Moment hierarchy for the transverse-field Ising ferromagnet on a bond-depleted simple cubic lattice, J = (−0.2, −1, −0.3, −0.4), h = 1.5

Spins 1/2 with Pauli matrices X, Y, Z sit on an infinite simple cubic lattice with 1/3 of its bonds removed. Its 3D cell has four sites (A1, A2, B1, B2), and A2(1,0,0) is A2 shifted by (1,0,0) cells. Each cell's eight bonds form four symmetry classes:
class 1, J₁ = −0.2: A1–A2, A1–A2(1,0,0) (making chains)
class 2, J₂ = −1: A1–A2(0,1,0), A1–A2(1,1,0) (making chains)
class 3, J₃ = −0.3: B1–B2, B1–B2(1,0,0) (making chains)
class 4, J₄ = −0.4: A1–B1, A2–B2(0,−1,1) (making dimers)
H = Σ J ZᵢZⱼ − h Σ Xᵢ counts each bond once, with h = 1.5. Bound the ground-state energy per site, e.

Bounds and proved ranges are rounded outwards (lower ends down, upper ends up), and a tiny safety margin can shift even round values. Gaps and percentages come from the printed numbers.

Let z₁, z₂, z₃, z₄ be the means of ⟨ZZ⟩ over each class and x(A), x(B) those of ⟨X⟩ over each letter's sites. Then e = −0.1 z₁ − 0.5 z₂ − 0.15 z₃ − 0.2 z₄ − 0.75 x(A) − 0.75 x(B). Squares give a first bound. Products are symmetrized, so that anticommuting strings cancel, and a string outside H is bounded by ±1.
Call A1 site 0 and A2, A2(1,0,0), A2(0,1,0), A2(1,1,0), B1 sites 1 to 5, with T₁ = Z₀Z₁+Z₀Z₂, T₂ = Z₀Z₃+Z₀Z₄, T₃ = Z₀Z₅ and T₄ = X₀. For V = −1.28 + 0.07 T₁ + 0.33 T₂ + T₄,
  0 ≤ V² = 1.6384 − 0.1792 T₁ − 0.8448 T₂ − 2.56 T₄ + 0.0049 T₁² + 0.0462 T₁T₂ + 0.14 T₁T₄ + 0.1089 T₂² + 0.66 T₂T₄ + T₄².
On average T₁ = 2z₁, T₂ = 2z₂, T₄ = x(A), T₁² ≤ 4, T₁T₂ ≤ 4, T₁T₄ = 0, T₂² ≤ 4, T₂T₄ = 0 and T₄² = 1, so −0.3584 z₁ − 1.6896 z₂ − 2.56 x(A) ≥ −3.2784.
Call B1 site 0 and B2, B2(1,0,0), A1 sites 1 to 3, with T₁ = Z₀Z₁+Z₀Z₂, T₂ = Z₀Z₃ and T₃ = X₀. For V = −1.1 + 0.1 T₁ + 0.27 T₂ + T₃,
  0 ≤ V² = 1.21 − 0.22 T₁ − 0.594 T₂ − 2.2 T₃ + 0.01 T₁² + 0.054 T₁T₂ + 0.2 T₁T₃ + 0.0729 T₂² + 0.54 T₂T₃ + T₃².
On average T₁ = 2z₃, T₂ = z₄, T₃ = x(B), T₁² ≤ 4, T₁T₂ ≤ 2, T₁T₃ = 0, T₂² = 1, T₂T₃ = 0 and T₃² = 1, so −0.44 z₃ − 0.594 z₄ − 2.2 x(B) ≥ −2.4309.
Multiplying by 0.293 and 0.3367 and adding gives e ≥ −1.77906 + R, with the remainder R = 0.00502 z₁ − 0.00495 z₂ − 0.00186 z₃ − 0.0000002 z₄ + 0.00008 x(A) − 0.00926 x(B) (rounded away from zero). Since z₁ ≥ −1, z₂ ≤ 1, z₃ ≤ 1, z₄ ≤ 1, x(A) ≥ −1 and x(B) ≤ 1, R ≥ −0.02118. So e ≥ −1.8003.

Any state bounds e from above. These repeat a unit along the given cell vectors, perhaps with commuting or disjoint gates on top, so that interval arithmetic can evaluate them on the infinite lattice.
optimized unit | repeated by | e ≤
four unentangled spins | (1,0,0) (0,1,0) (0,0,1) | −1.6112
four spins with 8 commuting gates exp(−iθSᶻSᶻ), one a bond, in local axes | (1,0,0) (0,1,0) (0,0,1) | −1.6306
one 16-site cluster | (1,1,0) (1,−1,1) (1,−1,−1) | −1.6270
one 16-site cluster joined by three 4-site and one 3-site gate | (1,0,1) (1,−1,−1) (0,2,0) | −1.6322

The matrix ⟨P†Q⟩ over any list of operators is positive semidefinite in every state. A ground state averaged over symmetries keeps its energy, so entries can be equated under translations and 4 point operations, and many vanish or coincide by spin symmetries and time reversal. Optimizing over the remaining entries, or moments, is a semidefinite program, whose dual certificate is verified in interval arithmetic. Lists are centred on A1 and B1, with 1 included, and reach is the sum of an operator's sites' distances from the centre, in bonds. For example, with A1, A2, A2(0,1,0), B1 as sites 0 to 3, the matrix's real part includes
P \ Q | Z₀ | Z₁ | Z₂ | Z₃ | iY₀
Z₀ | 1 | z₁ | z₂ | z₄ | x(A)
Z₁ | z₁ | 1 | ⟨Z₁Z₂⟩ | ⟨Z₁Z₃⟩ | 0
Z₂ | z₂ | ⟨Z₁Z₂⟩ | 1 | ⟨Z₂Z₃⟩ | 0
Z₃ | z₄ | ⟨Z₁Z₃⟩ | ⟨Z₂Z₃⟩ | 1 | 0
iY₀ | x(A) | 0 | 0 | 0 | 1

rung | operators added (how many at each centre) | moments | e ≥ | relative gap to −1.6322 | seconds
1 | X, Y, Z to reach 1 (18+12); H's own bond strings to reach 1 (5+3) | 48 | −1.6827 | 3.1% | <0.1
2 | X, Y, Z to reach 2 (60+36); H's own bond strings to reach 5 (63+39) | 757 | −1.6579 | 1.6% | 0.3
3 | other Pauli strings on bonds to reach 1 (40+24) | 1280 | −1.6465 | 0.88% | 0.8
4 | X, Y, Z to reach 4 (294+222) | 3859 | −1.6402 | 0.49% | 12

Starting from rung 3's −1.6465, each group of operators is either dropped or extended by one shell, and the extensions' gains were used to choose rung 4:
operators | e ≥ if dropped | next reach (how many) | moments | e ≥ if extended
X, Y, Z | −1.6663 | 3 (144+96) | 2211 | −1.6418
H's own bond strings | −1.6466 | 7 (135+99) | 2361 | −1.6464
other Pauli strings on bonds | −1.6579 | not run | – | –
Dropping X, Y, Z costs most, 0.0198 or 138% of that rung's gap. Of the extensions that were run, that of X, Y, Z gains most, 0.0047 or 33% of that rung's gap.

Rung 4 raises the −1.8003 worked out above to −1.6402, with a separate certificate that isn't printed. So −1.6402 ≤ e ≤ −1.6322, which is 0.0210 to 0.0290 below the unentangled state's −1.6112. Quantum Monte Carlo on 1536 sites at temperature 1/10 gives an uncertified −1.6339 ± 0.0005. Minimizing and maximizing a mean under rung 3 and e ≤ −1.6322 bounds it too.
symmetry-averaged mean | rung 4, uncertified | best trial state | proved range
z₁ | 0.501 | 0.515 | 0.152 to 0.721
z₂ | 0.588 | 0.596 | 0.373 to 0.748
z₃ | 0.159 | 0.159 | not run
z₄ | 0.252 | 0.251 | not run
x(A) | 0.679 | 0.662 | not run
x(B) | 0.950 | 0.950 | 0.860 to 0.995
ZZ on A1–B2 (2 steps) | 0.193 | not run | −0.155 to 0.406
ZZ on A1–A1(1,0,0) (2 steps) | 0.522 | not run | 0.237 to 0.736
ZZ on A1–B1(0,0,1) (3 steps) | 0.188 | not run | −0.189 to 0.427
ZZ on A1–B1(1,0,0) (3 steps) | 0.194 | not run | not run
ZZ on A1–B2(0,−1,0) (4 steps) | 0.186 | not run | not run

At other values of h, rung 3 and a state with commuting gates, its repeating unit and angles chosen afresh for each row, give these bounds, beside some of the rung's uncertified means:
h | e ≥ | e ≤ | relative gap | x(A) | x(B) | ZZ on A1–B2
0 | −0.9501 | −0.9499 | 0.021% | 0.00 | 0.00 | 1.00
0.5 | −1.0351 | −1.0345 | 0.058% | 0.19 | 0.49 | 0.85
1 | −1.2812 | −1.2757 | 0.43% | 0.43 | 0.83 | 0.50
2 | −2.0905 | −2.0758 | 0.71% | 0.89 | 0.98 | 0.07
2.5 | −2.5682 | −2.5619 | 0.25% | 0.94 | 0.99 | 0.03
3.5 | −3.5471 | −3.5450 | 0.059% | 0.98 | 1.00 | 0.01